A moment hierarchy for spins 3/2 on a polyhedron of 12 triangles and 12 quadrilaterals

All 20 sites have spin s = 3/2. H = Σ J Sᵢ·Sⱼ over 42 bonds:
J = 1 on the path 1–2–…–13, 1–15, 1–18, 2–5, 2–11, 2–16, 2–19, 3–10, 4–6, 4–7, 4–9, 4–10, 6–17, 6–18, 6–19, 8–13, 8–14, 8–17, 8–20, 10–12, 10–13, 12–14, 12–15, 12–16, 14–15, 15–16, 15–18, 15–20, 17–18, 18–19, 18–20
It has 1.1×10¹² states and 24 site symmetries. Enclose its ground-state energy E₀.

Bounds, including those in the coupled state's steps, are rounded outwards (lower ones down, upper ones up). Gaps and percentages come from the printed bounds.

Luttinger–Tisza. As a matrix, J + diag(μ) ⪰ 0 for μ = 3 on {1,3,5,7,9,11,13,14,16,17,19,20}, 6 on {2,8} and 2 on {4,6,10,12,15,18}. Then H + ½Σ μSᵢ² is a sum of squares, and E₀ ≥ −½Σ μ s(s+1) = −½(12×3×3.75 + 2×6×3.75 + 6×2×3.75) ≥ −112.500. With s² instead, unentangled states have ⟨H⟩ ≥ −67.500.

Or split H into solvable pieces and their symmetry images, and add up the minima. S(A) sums the spins on the sites A:
  S₂·S(1,3,5,11,16,19) ≥ −(3/2)×(9 + 1) = −15; likewise S₈·S(7,9,13,14,17,20)
  0.5 S₄·S(3,5,7,9) ≥ −0.5×(3/2)×(6 + 1) = −5.25 [6 images]
  0.25 S(1,15,18)² ≥ 0.25×(1/2)×(3/2) = 0.1875 [12 images]
Pairs in several pieces get their full J: 2×0.5 = 1 on 1–15, 4–6 (and pairs equivalent by symmetry). Subtract the squares' s(s+1) terms, 9×3.75 = 33.75. So E₀ ≥ −2×15 − 6×5.25 + 12×0.1875 − 33.75 = −93. Luttinger–Tisza's optimum would make S₂·S(1,3,5,11,16,19) ≈ −22.5, below its minimum.

From above, couple spins of sizes a and b to c (a ⊗ b → c), step by step. In a coupled state Sᵢ acts as gᵢS(A) (projection theorem), with g = 1 at first. Joining A to B adds the energy K times the product S(A)·S(B), where K = Σ J gᵢgⱼ over the bonds between them:
  Align S(1,17,19,20) to 6: g = 1/4.
  Align S(2,6,8,10) to 6: g = 1/4.
  Align S(3,5,7,9) to 6: g = 1/4.
  Align S(11,13,14,16) to 6: g = 1/4.
  S(1,17,19,20) with S₁₈, 6 ⊗ 3/2 → 9/2: product (24.75 − 42 − 3.75)/2 = −10.5, K = 4×1×(1/4) = 1, energy −10.5; g scales by (42 − 10.5)/24.75 = 14/11 and −3/11.
  S(11,13,14,16) with S₁₂, 6 ⊗ 3/2 → 9/2: product (24.75 − 42 − 3.75)/2 = −10.5, K = 4×1×(1/4) = 1, energy −10.5; g scales by (42 − 10.5)/24.75 = 14/11 and −3/11.
  S(3,5,7,9) with S₄, 6 ⊗ 3/2 → 9/2: product (24.75 − 42 − 3.75)/2 = −10.5, K = 4×1×(1/4) = 1, energy −10.5; g scales by (42 − 10.5)/24.75 = 14/11 and −3/11.
  S(1,17,18,19,20) with S(11,12,13,14,16), 9/2 ⊗ 9/2 → 9: product (90 − 24.75 − 24.75)/2 = 20.25, K = 0, energy 0; g scales by 1/2 and 1/2.
  S(1,11,12,13,14,16…20) with S₁₅, 9 ⊗ 3/2 → 15/2: product (63.75 − 90 − 3.75)/2 = −15, K = 4×1×(7/44) + 2×1×(−3/22) = 4/11, energy −60/11; g scales by (90 − 15)/63.75 = 20/17 and −3/17.
  S(1,11…20) with S(3,4,5,7,9), 15/2 ⊗ 9/2 → 12: product (156 − 63.75 − 24.75)/2 = 33.75, K = 0, energy 0; g scales by (63.75 + 33.75)/156 = 5/8 and 3/8.
  S(1,3,4,5,7,9,11…20) with S(2,6,8,10), 12 ⊗ 6 → 6: product (42 − 156 − 42)/2 = −78, K = 12×1×(175/1496)×(1/4) + 8×1×(21/176)×(1/4) + 2×1×(−9/88)×(1/4) + 2×1×(−75/748)×(1/4) = 1461/2992, energy < −38.0875.
So E₀ ≤ −3×10.5 − 60/11 − 38.0875 < −75.042, with S = 6.

Matrix-product states of spin 6 keeping 10, 30, 100 and 300 multiplets (44 s) certify E₀ ≤ −77.192, −78.326, −78.578 and −78.606. From below, minimize ⟨H⟩ over moments that obey ⟨O†O⟩ ≥ 0 for O in a growing span of operators, and two commutator conditions that any ground state meets. Quadratics are Sᵢ·Sⱼ, Sᵢ×Sⱼ and the symmetric traceless tensors SᵢᵃSⱼᵇ (also with i = j). Gaps are relative to the best trial energy, −78.606:
  the identity and the 20 spins, which is Luttinger–Tisza with the best μ (17 moments, <0.1 s): E₀ ≥ −112.500, gap 43%
  + quadratics on the 42 bonds (195 moments, 0.2 s): E₀ ≥ −80.837, gap 2.8%
  + quadratics on 132 pairs within distance 2 (823 moments, 2 s): E₀ ≥ −79.258, gap 0.83%
  + quadratics on all 190 pairs (902 moments, 3 s): E₀ ≥ −79.001, gap 0.50%
  + ⟨[H, Sᵢ·Sⱼ×Sₖ]⟩ = 0 (902 moments, 3 s): E₀ ≥ −78.991, gap 0.49%
  + ⟨[O†, [H, O]]⟩ ≥ 0 (902 moments, 11 s): E₀ ≥ −78.930, gap 0.41%
So −3.9465 ≤ E₀/20 ≤ −3.9303. Entanglement gains at least −67.5 + 78.606 = 11.106, and the enclosure's width, 0.324, is 2.9% of that.

The quadratics gain 33.499 in reaching −79.001. That bound falls to −81.983 (9% of the gain lost) without Sᵢ·Sⱼ, falls to −96.813 (53% of the gain lost) without Sᵢ×Sⱼ and barely changes without the tensors.

Uncertified mean ⟨Sᵢ·Sⱼ⟩ in the last relaxation (trial state in brackets), for 126 of the 190 pairs:
  distance 1: −2.38 (−2.38) on 12 pairs like 1–2, −2.55 (−2.56) on 24 pairs like 1–15, 1.81 (1.89) on 6 pairs like 4–6
  distance 2: 1.94 (1.95) on 6 pairs like 1–3, 1.90 (1.92) on 12 pairs like 1–5, −1.69 (−1.75) on 24 pairs like 1–6, 2.00 (2.02) on 12 pairs like 1–14
  distance 3: −1.76 (−1.79) on 24 pairs like 1–4
  distance 4: 1.89 (1.90) on 6 pairs like 1–9
The pieces' gap of 18% arises as the trial state's unrounded correlations give S₂·S(1,3,5,11,16,19) ≈ −14.25 against −15, 0.5 S₄·S(3,5,7,9) ≈ −5.12 against −5.25 and 0.25 S(1,15,18)² ≈ 1.2 against 0.1875.

With ⟨H⟩ at most the trial energy, quadratics and commutators certify that in any ground state ⟨Sᵢ·Sⱼ⟩, averaged over the 6 pairs like 4–6, is in [1.28, 1.96], out of [−3.75, 2.25]. Likewise 40.4 ≤ S(S+1) ≤ 50.3, so the total spin is 6.